Is there a gap in a chain of 3 species with biased exchange?

Each site of an infinite chain has the states |0⟩, |1⟩, |2⟩, and H = Σhᵢ, where hᵢ acts on 2 consecutive sites as P₁ + P₂ + P₃, with orthogonal projectors on
P₁: 3|01⟩ − |10⟩
P₂: 3|02⟩ − |20⟩
P₃: |12⟩ − 3|21⟩
Bound Δ, the infimum of the positive spectrum over all finite defects and domain walls between zero-energy states.

All bounds are rounded outwards (lower ones down, upper ones up). The percentage after “at least” comes from the printed bounds, and is rounded down.

The moves conserve the counts N(1) and N(2). Up to period 3, the repeating patterns on which no term acts are 0, 1 and 2.

Upper bounds. H maps a finite defect in such patterns only to other shapes and positions of it, and any positive level among these is at least Δ (z is the Bloch phase per step, tried at ±1). A search of hundreds of defects for low levels gave this example:
- …000 1 000… only hops, in steps of 1. On it 10H = 10 − 3z − 3z⁻¹. At z = 1 this is 2/5.

On 3 sites, h₁+h₂ splits the strings on which it acts into connected classes:
001 010 100 (and 5 more with this spectrum): [[9,−3,0], [−3,10,−3], [0,−3,1]]/10, eigenvalues 0, 7/10, 13/10
012 021 102 120 201 210: [[10,−3,−3,0,0,0], [−3,18,0,0,−3,0], [−3,0,10,−3,0,0], [0,0,−3,2,0,−3], [0,−3,0,0,10,−3], [0,0,0,−3,−3,10]]/10, eigenvalues 0, 7/10 (×2), 13/10 (×2), 2

Lower bounds. Let εₘ be the least nonzero level of m consecutive terms with open ends. Terms more than 1 apart commute, so their products are ≥ 0, and ‖h‖ ≤ 1. Squaring the block and adding its translates, as Knabe did, then gives Δ ≥ (mεₘ − 1)/(m − 1). A semidefinite program also finds a γ for which H² − γH splits into positive m-term pieces and positive distant products, so Δ ≥ γ.
m | largest matrix | εₘ ≥ | in the class of | Knabe | unknowns in the program | γ | seconds
2 | 6 | 7/10 | 001 | 2/5 | 3 | 0.400000 | 0.02
3 | 12 | 0.5757 | 0001 | 0.363 | – | not run | <0.01
4 | 30 | 0.5145 | 00001 | 0.352 | – | not run | 0.01
5 | 90 | 0.4803 | 000001 | 0.350 | – | not run | 0.03
6 | 210 | 0.4594 | 0000001 | 0.351 | – | not run | 0.1

A short certificate, checked exactly, is M = {h₁,h₂} + (3/10)h₁ + (3/10)h₂ ≥ 0, with h² = h. The anticommutators have total weight 1 at distance 1, as in H², and farther terms commute and have products ≥ 0. So the translates of M add up to at most H² − (2/5)H, and Δ ≥ 2/5. On each class of connected states on which a term acts, M is
001 010 100 (and 5 more with this spectrum): [[27,−36,9], [−36,48,−12], [9,−12,3]]/100, eigenvalues 0 (×2), 39/50
012 021 102 120 201 210: [[48,−63,−39,9,9,0], [−63,216,9,0,−63,9], [−39,9,48,−15,0,9], [9,0,−15,8,9,−15], [9,−63,0,9,48,−39], [0,9,9,−15,−39,48]]/100, eigenvalues 0 (×3), 39/50 (×2), 13/5

The certificate meets the defect's level, so Δ = 2/5 exactly. The level ε₆ exceeds Δ by at least 14%.